Quantum Max Cut on a graph with 14 vertices and 26 edges

On 14 qubits, hᵢⱼ = (1 − SWAPᵢⱼ)/2 projects on a singlet. Bound the top eigenvalue λ of Σ hᵢⱼ over the 26 edges 1–2, 1–3, 1–11, 2–3, 2–11, 3–4, 3–7, 4–5, 4–6, 5–6, 5–9, 5–14, 6–7, 6–9, 6–13, 7–8, 8–9, 8–13, 8–14, 9–10, 10–11, 10–14, 11–12, 12–13, 12–14, 13–14.

Bounds are rounded outwards (lower ones down, upper ones up). Percentages come from the printed bounds, and the share of λ that the matching achieves is rounded down.

Any state's score bounds λ from below. A maximum cut, {1,4,7,9,11,13,14} | {2,3,5,6,8,10,12}, misses 1–11, 2–3, 5–6, 13–14, and scores 22/2 as a product state. Singlets on the matching 1–2, 3–4, 5–14, 6–13, 7–8, 9–10, 11–12 leave 1/4 on the other edges, and score 7 + 19/4 = 11.75.

From above, a star of d edges has Σh ≤ (d+1)/2, so the positive parts of 2⟨h⟩ − 1 form a fractional matching. Its dual, yᵢ + yⱼ ≥ 1 with y = 1/2 on every vertex, gives λ ≤ (26 + 7)/2 = 16.5.

Squares of Hermitian operators are nonnegative, and expand by h² = h and {hᵢⱼ, hᵢₖ} = (hᵢⱼ + hᵢₖ − hⱼₖ)/2. Images are under the 4 symmetries generated by (1 2) and (3 11)(4 12)(5 13)(6 14)(7 10)(8 9).
  (9 − 4(h₁,₃ + h₂,₃ + h₃,₄) − 3h₃,₇)² = 81 − 34(h₁,₃ + h₂,₃ + h₃,₄) − 27h₃,₇ − 8(h₁,₂ + h₁,₄ + h₂,₄) − 6(h₁,₇ + h₂,₇ + h₄,₇), weight 6, 2 images
  (2 − (h₃,₄ + h₄,₅ + h₄,₆))² = 4 − 2(h₃,₄ + h₄,₅ + h₄,₆) − 0.5(h₃,₅ + h₃,₆ + h₅,₆), weight 53, 2 images
  (9 − 4(h₄,₅ + h₅,₉ + h₅,₁₄) − 3h₅,₆)² = 81 − 34(h₄,₅ + h₅,₉ + h₅,₁₄) − 27h₅,₆ − 6(h₄,₆ + h₆,₉ + h₆,₁₄) − 8(h₄,₉ + h₄,₁₄ + h₉,₁₄), weight 4, 2 images
  (9 − 3(h₄,₆ + h₆,₉) − 2h₅,₆ − 4(h₆,₇ + h₆,₁₃))² = 81 − 25.5(h₄,₆ + h₆,₉) − 18h₅,₆ − 32(h₆,₇ + h₆,₁₃) − 3(h₄,₅ + h₅,₉) − 6(h₄,₇ + h₄,₁₃ + h₇,₉ + h₉,₁₃) − 4.5h₄,₉ − 4(h₅,₇ + h₅,₁₃) − 8h₇,₁₃, weight 5, 2 images
  (2 − (h₃,₇ + h₆,₇ + h₇,₈))² = 4 − 2(h₃,₇ + h₆,₇ + h₇,₈) − 0.5(h₃,₆ + h₃,₈ + h₆,₈), weight 75, 2 images
  (5 − 2(h₅,₉ + h₆,₉ + h₈,₉ + h₉,₁₀))² = 25 − 10(h₅,₉ + h₆,₉ + h₈,₉ + h₉,₁₀) − 2(h₅,₆ + h₅,₈ + h₅,₁₀ + h₆,₈ + h₆,₁₀ + h₈,₁₀), weight 16, 2 images
  (3 − 2(h₁,₂ + h₁,₃ + h₂,₃))² = 9 − 6(h₁,₂ + h₁,₃ + h₂,₃), weight 18, 2 images
  (3 − 2(h₄,₅ + h₄,₆ + h₅,₆))² = 9 − 6(h₄,₅ + h₄,₆ + h₅,₆), weight 9, 2 images
The weighted sum is ≥ 0, with constant 2×6×81 + 2×53×4 + 2×4×81 + 2×5×81 + 2×75×4 + 2×16×25 + 2×18×9 + 2×9×9 = 4740. Dropping non-edges, each coefficient of −h should reach 311:
  1–2: 2×6×8 + 2×18×6 = 312
  1–3, 1–11, 2–3, 2–11: 6×34 + 18×6 = 312
  3–4, 11–12: 6×34 + 53×2 = 310, short by 1 each
  3–7, 10–11: 6×27 + 75×2 = 312
  4–5, 12–13: 53×2 + 4×34 + 5×3 + 9×6 = 311
  4–6, 12–14: 53×2 + 4×6 + 5×25.5 + 9×6 = 311.5
  5–6, 13–14: 53×0.5 + 4×27 + 5×18 + 16×2 + 9×6 = 310.5, short by 0.5 each
  5–9, 8–13: 4×34 + 5×3 + 16×10 = 311
  5–14, 6–13: 4×34 + 5×32 = 296, short by 15 each
  6–7, 10–14: 5×32 + 75×2 = 310, short by 1 each
  6–9, 8–14: 4×6 + 5×25.5 + 16×10 = 311.5
  7–8, 9–10: 75×2 + 16×10 = 310, short by 1 each
  8–9: 2×16×10 = 320
Since h ≤ 1, λ ≤ (4740 + 37)/311 < 15.3602.

Diagonalization certifies 14.0805 ≤ λ ≤ 14.0806. Measured from the lower end, the stars are 17% off and these squares 9.1%. At level k of a hierarchy, a semidefinite program finds the best sum of squares of degree-k polynomials in Paulis or swaps:
  Pauli level 1 (43 moments): λ ≤ 20.2728, 44% off
  swap level 1 (1210 moments, 0.8 s): λ ≤ 14.4333, 2.5% off
  Pauli level 2 (1210 moments, 2 s): λ ≤ 14.1989, 0.84% off

Uncertified ⟨h⟩ at swap level 1 (in brackets, the top eigenstate), for one edge of each symmetry class: 0.52 (1.00) on 1–2, 0.49 (0.25) on 1–3, 0.62 (0.72) on 3–4, 0.60 (0.71) on 3–7, 0.68 (0.58) on 4–5, 0.56 (0.58) on 4–6, 0.16 (0.10) on 5–6, 0.61 (0.65) on 5–9, 0.64 (0.67) on 5–14, 0.65 (0.63) on 6–7, 0.51 (0.52) on 6–9, 0.66 (0.59) on 7–8, 0.60 (0.58) on 8–9. The relaxation puts 17.594 on the 55 pairs within {3…10,12,13,14}, where a total spin ≥ 1/2 allows (11 − 1)(11 + 3)/8 = 17.5. That constraint with its symmetry images gives 14.4087, closing 7% of the gap.

By the printed squares alone, the matching achieves 11.75/15.3602 ≥ 76.4% of λ.